Masses 1, 4, 4 and 10 with charges 1, 3, 3 and 1 in a 2D trap, at coupling 0.2

In the 2D continuum (ħ = 1), with no exchange symmetry imposed,
H = p₁²/2 + p₂²/8 + p₃²/8 + p₄²/20 + r₁²/2 + 3r₂²/2 + 3r₃²/2 + r₄²/2 + 0.6/r₁₂ + 0.6/r₁₃ + 0.2/r₁₄ + 1.8/r₂₃ + 0.6/r₂₄ + 0.6/r₃₄.
Bound the lowest energy E.

Final and intermediate bounds are rounded outwards (lower ones down, upper ones up), with their coefficients rounded in the safe direction. Gaps come from the printed bounds.

1. No repulsion. Dropping the positive repulsion leaves independent oscillators, so E ≥ (1 + √3/2 + √3/2 + √10/10) ≥ 3.048.

2. Tangents. By convexity in r², g/r ≥ 3g/(2d) − gr²/(2d³):
d = 1.4: 0.6/r₁₂ ≥ 0.6428 − 0.219r₁₂²/2
d = 1.4: 0.6/r₁₃ ≥ 0.6428 − 0.219r₁₃²/2
d = 1.5: 0.2/r₁₄ ≥ 0.2 − 0.060r₁₄²/2
d = 1.2: 1.8/r₂₃ ≥ 2.25 − 1.042r₂₃²/2
d = 1.2: 0.6/r₂₄ ≥ 0.75 − 0.348r₂₄²/2
d = 1.2: 0.6/r₃₄ ≥ 0.75 − 0.348r₃₄²/2
The potential is then at least 5.2356 + Σ Kᵢⱼrᵢ·rⱼ/2, with K = [0.502, 0.219, 0.219, 0.06; 0.219, 1.391, 1.042, 0.348; 0.219, 1.042, 1.391, 0.348; 0.06, 0.348, 0.348, 0.244].

3. A sum of squares. For symmetric B and the mass matrix M, Σ ‖(∇ⱼ + (Br)ⱼ)ψ‖²/(2mⱼ) ≥ 0 says that the kinetic energy plus r·BM⁻¹Br/2 is at least Σ Bᵢᵢ/mᵢ. B = [0.69, 0.15, 0.15, 0.04; 0.15, 2.11, 0.95, 0.38; 0.15, 0.95, 2.11, 0.38; 0.04, 0.38, 0.38, 1.26] leaves
K − BM⁻¹B = [0.01449, −0.00077, −0.00077, −0.00114; −0.00077, 0.01541, 0.00281, 0.00342; −0.00077, 0.00281, 0.01541, 0.00342; −0.00114, 0.00342, 0.00342, 0.01144],
which is diagonally dominant, hence nonnegative. Dropping it, E ≥ 5.2356 + (0.69 + 2.11/4 + 2.11/4 + 1.26/10) ≥ 7.106.

4. A Gaussian trial state. In exp(−r·Cr/20), ⟨pᵢ²⟩ = Cᵢᵢ/10, and each Cartesian component has the covariance 5C⁻¹. A component of rᵢⱼ has the variance σ² = 5(C⁻¹ᵢᵢ + C⁻¹ⱼⱼ − 2C⁻¹ᵢⱼ), and ⟨1/rᵢⱼ⟩ = √(π/2)/σ. Take C = [6, 2, 2, 1; 2, 20, 10, 4; 2, 10, 20, 4; 1, 4, 4, 11], whose leading minors are 6, 116, 1720, 17020, with C⁻¹ = [2980, −180, −180, −140; −180, 1176, −526, −220; −180, −526, 1176, −220; −140, −220, −220, 1720]/17020.
Kinetic energy: 0.05(6 + 20/4 + 20/4 + 11/10) = 0.855
Trap: 5(2980 + 3·1176 + 3·1176 + 1720)/17020 ≤ 3.4536
Repulsion: √(1702π)·(0.6/√4516 + 0.6/√4516 + 0.2/√4980 + 1.8/√3404 + 0.6/√3336 + 0.6/√3336) ≤ 5.2882
So E ≤ 0.855 + 3.4536 + 5.2882 ≤ 9.597.

Result: 7.106 ≤ E ≤ 9.597. The gap is 38.0% of the trial energy's rise above step 1, 6.549.

Second case. With no exchange symmetry imposed,
H = p₁²/2 + p₂²/8 + p₃²/8 + p₄²/20 + r₁²/2 + 3r₂²/2 + 3r₃²/2 + r₄²/2 + 1.5/r₁₂ + 1.5/r₁₃ + 0.5/r₁₄ + 4.5/r₂₃ + 1.5/r₂₄ + 1.5/r₃₄.

1. No repulsion. Dropping the positive repulsion leaves independent oscillators, so E ≥ (1 + √3/2 + √3/2 + √10/10) ≥ 3.04.

2. Tangents. By convexity in r², g/r ≥ 3g/(2d) − gr²/(2d³):
d = 1.73: 1.5/r₁₂ ≥ 1.300 − 0.290r₁₂²/2
d = 1.73: 1.5/r₁₃ ≥ 1.300 − 0.290r₁₃²/2
d = 6: 0.5/r₁₄ ≥ 0.125 − 0.003r₁₄²/2
d = 1.6: 4.5/r₂₃ ≥ 4.218 − 1.099r₂₃²/2
d = 1.6: 1.5/r₂₄ ≥ 1.406 − 0.367r₂₄²/2
d = 1.6: 1.5/r₃₄ ≥ 1.406 − 0.367r₃₄²/2
The potential is then at least 9.755 + Σ Kᵢⱼrᵢ·rⱼ/2, with K = [0.417, 0.29, 0.29, 0.003; 0.29, 1.244, 1.099, 0.367; 0.29, 1.099, 1.244, 0.367; 0.003, 0.367, 0.367, 0.263].

3. A sum of squares. B = [0.61, 0.22, 0.22, −0.06; 0.22, 1.84, 1.12, 0.44; 0.22, 1.12, 1.84, 0.44; −0.06, 0.44, 0.44, 1.21] leaves
K − BM⁻¹B = [0.02034, −0.00436, −0.00436, −0.00154; −0.00436, 0.01624, 0.00084, 0.00136; −0.00436, 0.00084, 0.01624, 0.00136; −0.00154, 0.00136, 0.00136, 0.01619],
which is diagonally dominant, hence nonnegative. Dropping it, E ≥ 9.755 + (0.61 + 1.84/4 + 1.84/4 + 1.21/10) ≥ 11.40.

4. A Gaussian trial state. Take C = [5, 3, 3, −1; 3, 17, 12, 4; 3, 12, 17, 5; −1, 4, 5, 13], whose leading minors are 5, 76, 635, 6764, with C⁻¹ = [1668, −188, −244, 280; −188, 816, −524, −64; −244, −524, 867, −191; 280, −64, −191, 635]/6764.
Kinetic energy: 0.05(5 + 17/4 + 17/4 + 13/10) = 0.74
Trap: 5(1668 + 3·816 + 3·867 + 635)/6764 ≤ 5.435
Repulsion: √(676.4π)·(1.5/√2860 + 1.5/√3023 + 0.5/√1743 + 4.5/√2731 + 1.5/√1579 + 1.5/√1884) ≤ 10.406
So E ≤ 0.74 + 5.435 + 10.406 ≤ 16.59.

Result: 11.40 ≤ E ≤ 16.59. The gap is 38.3% of the trial energy's rise above step 1, 13.55.